Spin-1 Ising chain, with J₁, J₂, L, W, D and h

An infinite chain has spins S = 0 or ±1. The energy is the sum over i of w = J₁Sᵢ₋₁Sᵢ + J₂Sᵢ₋₂Sᵢ + LSᵢ₋₂Sᵢ₋₁²Sᵢ + WSᵢ₋₂Sᵢ₋₁Sᵢ + DSᵢ² − hSᵢ. Bound the least energy per site, E₀, over all sequences, for (J₁, J₂, L, W, D, h) = (−1, 4, −1, 1, 1, 6), (4, 4, −1, −2, 1, 4) and (6, 4, 5, 1, 3, 16).

A sequence is a walk v → v′ on 9 states, the last two symbols, and w(x) is the cost of appending x. For any function u, u(v′) − u(v) telescopes, so E₀ ≥ min [w + u(v′) − u(v)] over all steps. Any cycle's mean cost is an upper bound, and the best u reaches the minimum mean cycle.

For (−1, 4, −1, 1, 1, 6), no step is cheaper than appending + to −+, so E₀ ≥ −1 − 4 + 1 − 1 + 1 − 6 = −10. Howard's policy iteration chooses one step p from each state, at first the cheapest. It keeps the best cycle, reroutes the states that miss it, and solves u(v) = w − (cycle mean) + u(v′) along p. The next round takes the steps of least w + u(v′). The table gives each round's p, after rerouting, and its u.

v | w(+) | w(0) | w(−) | p₁ | u₁ | p₂ | u₂
++ | −2 | 0 | 4 | + | 0 | − | 0
+0 | −1 | 0 | 3 | + | −3 | 0 | −11/4
+− | −2 | 0 | 4 | + | −8 | 0 | −27/4
0+ | −6 | 0 | 8 | + | −4 | + | −13/4
00 | −5 | 0 | 7 | + | −7 | + | −11/2
0− | −4 | 0 | 6 | + | −10 | + | −17/2
−+ | −10 | 0 | 12 | + | −8 | + | −29/4
−0 | −9 | 0 | 11 | + | −11 | + | −19/2
−− | −6 | 0 | 8 | + | −12 | + | −21/2

Gaps are relative to the full range of the energy per site, from the minimum to the maximum mean cycle, 43/4.
Round 1: repeating (+) gives E₀ ≤ −2. A worst step, ++ → +−, gives E₀ ≥ 4 − 8 = −4, a gap of 19%.
Round 2: repeating (−0++) gives E₀ ≤ −11/4. Take u = u₂. Then no excess Δ = w + u(v′) − u(v) + 11/4 is negative:

v | u | Δ(+) | Δ(0) | Δ(−)
++ | 0 | 3/4 | 0 | 0
+0 | −11/4 | 5/4 | 0 | 0
+− | −27/4 | 1/4 | 0 | 3
0+ | −13/4 | 0 | 13/4 | 29/4
00 | −11/2 | 0 | 11/4 | 27/4
0− | −17/2 | 0 | 7/4 | 27/4
−+ | −29/4 | 0 | 29/4 | 61/4
−0 | −19/2 | 0 | 27/4 | 59/4
−− | −21/2 | 0 | 15/4 | 43/4

Δ vanishes along 00 → 0+ → ++ → +0 → 00, which repeats (++00), so E₀ = (J₁ + 2D − 2h)/4 = −11/4. Other cycles, such as (++0−) and (++−0), have no excess either. In all, 10 steps on 8 states lie on such cycles. The largest eigenvalue of their adjacency matrix is the root 1.3161 of x⁴ − 3, whose logarithm, 0.275, is the residual entropy per site. Now vary h ≥ 0 alone. As E₀ is concave, certificates at the crossings and limits (not shown) prove the whole table.

a ground state | E₀ | range
(++−−) | −2 | 0 ≤ h ≤ 3
(++0−) | (−5 − h)/4 | 3 ≤ h ≤ 6
(++00) | (1 − 2h)/4 | 6 ≤ h ≤ 15/2
(+) | 4 − h | h ≥ 15/2

For (4, 4, −1, −2, 1, 4), no step is cheaper than appending + to −−, so E₀ ≥ −4 − 4 + 1 − 2 + 1 − 4 = −12.

v | w(+) | w(0) | w(−) | p₁ | u₁ | p₂ | u₂ | p₃ | u₃ | p₄ | u₄
++ | 2 | 0 | 0 | 0 | 1 | 0 | 2 | − | 0 | − | 0
+0 | 1 | 0 | 1 | 0 | 0 | − | 0 | − | 0 | − | 0
+− | −2 | 0 | 4 | + | 1 | 0 | −1 | − | −2 | − | −2
0+ | 1 | 0 | 1 | 0 | 1 | 0 | 2 | 0 | 2 | − | 1
00 | −3 | 0 | 5 | + | −1 | + | 1 | + | 1 | + | 0
0− | −7 | 0 | 9 | + | −4 | + | −3 | + | −3 | + | −3
−+ | 0 | 0 | 2 | + | 2 | 0 | 2 | 0 | 2 | 0 | 2
−0 | −7 | 0 | 9 | + | −5 | + | −3 | + | −3 | + | −4
−− | −12 | 0 | 14 | + | −9 | + | −8 | + | −8 | + | −8

Gaps are relative to the full range, 16.
Round 1: repeating (0+0) gives E₀ ≤ −1. A worst step, +− → −0, gives E₀ ≥ −5 − 1 = −6, a gap of 31%.
Round 2: repeating (−+0) gives E₀ ≤ −2. A worst step, ++ → +−, gives E₀ ≥ −1 − 2 = −3, a gap of 6.3%.
Round 3: repeating (−+0) gives E₀ ≤ −2. The worst step, 0+ → +−, gives E₀ ≥ 1 − 2 − 2 = −3, a gap of 6.3%.
Round 4: repeating (−+0) gives E₀ ≤ −2. Take u = u₄. Then no excess Δ = w + u(v′) − u(v) + 2 is negative:

v | u | Δ(+) | Δ(0) | Δ(−)
++ | 0 | 4 | 2 | 0
+0 | 0 | 4 | 2 | 0
+− | −2 | 4 | 0 | 0
0+ | 1 | 2 | 1 | 0
00 | 0 | 0 | 2 | 4
0− | −3 | 0 | 1 | 6
−+ | 2 | 0 | 0 | 0
−0 | −4 | 0 | 6 | 12
−− | −8 | 0 | 6 | 16

Δ vanishes along 0− → −+ → +0 → 0−, which repeats (+0−), so E₀ = (2D − J₁ − J₂)/3 = −2. Other cycles, such as (+−0), (+−−) and (++−−), have no excess either. In all, 11 steps on 8 states lie on such cycles. The largest eigenvalue of their adjacency matrix is the root 1.4993 of x⁶ − 3x³ − x² + 1, whose logarithm, 0.405, is the residual entropy per site. Now vary h ≥ 0 alone.

a ground state | E₀ | range
(+−−) | (h − 10)/3 | 0 ≤ h ≤ 4
(+0−) | −2 | 4 ≤ h ≤ 5
(++−0+0−) | (−9 − h)/7 | 5 ≤ h ≤ 22/3
(++0−) | (−2 − h)/4 | 22/3 ≤ h ≤ 8
(++00) | (3 − h)/2 | 8 ≤ h ≤ 9
(+) | 6 − h | h ≥ 9

For (6, 4, 5, 1, 3, 16), no step is cheaper than appending + to −−, so E₀ ≥ −6 − 4 − 5 + 1 + 3 − 16 = −27.

v | w(+) | w(0) | w(−) | p₁ | u₁ | p₂ | u₂
++ | 3 | 0 | 3 | 0 | 0 | − | 0
+0 | −9 | 0 | 15 | + | −16/3 | + | 2/3
+− | −11 | 0 | 17 | + | −52/3 | + | −34/3
0+ | −7 | 0 | 13 | + | −5/3 | + | 4/3
00 | −13 | 0 | 19 | + | −28/3 | + | −10/3
0− | −19 | 0 | 25 | + | −76/3 | + | −58/3
−+ | −17 | 0 | 23 | + | −35/3 | + | −26/3
−0 | −17 | 0 | 23 | + | −40/3 | + | −22/3
−− | −27 | 0 | 33 | + | −100/3 | + | −82/3

Gaps are relative to the full range, 124/3.
Round 1: repeating (0++) gives E₀ ≤ −16/3. The worst step, ++ → +−, gives E₀ ≥ 3 − 52/3 = −43/3, a gap of 22%.
Round 2: repeating (−++) gives E₀ ≤ −25/3. Take u = u₂. Then no excess Δ = w + u(v′) − u(v) + 25/3 is negative:

v | u | Δ(+) | Δ(0) | Δ(−)
++ | 0 | 34/3 | 9 | 0
+0 | 2/3 | 0 | 13/3 | 10/3
+− | −34/3 | 0 | 37/3 | 28/3
0+ | 4/3 | 0 | 23/3 | 26/3
00 | −10/3 | 0 | 25/3 | 34/3
0− | −58/3 | 0 | 61/3 | 76/3
−+ | −26/3 | 0 | 53/3 | 86/3
−0 | −22/3 | 0 | 37/3 | 58/3
−− | −82/3 | 0 | 85/3 | 124/3

Δ vanishes along +− → −+ → ++ → +−, which repeats (++−), so E₀ = (3D − J₁ − J₂ − L − 3W − h)/3 = −25/3. No other cycle ties. A cheapest fault, …(++−) ++0++− (++−)…, pays 9 on ++ → +0. Now vary J₂ alone.

a ground state | E₀ | range
(+) | J₂ − 1 | J₂ ≤ −11
(+0) | (J₂ − 13)/2 | −11 ≤ J₂ ≤ −1
(++0) | (J₂ − 20)/3 | −1 ≤ J₂ ≤ −1/2
(++−) | (−21 − J₂)/3 | −1/2 ≤ J₂ ≤ 15/2
(++−−) | −2 − J₂ | J₂ ≥ 15/2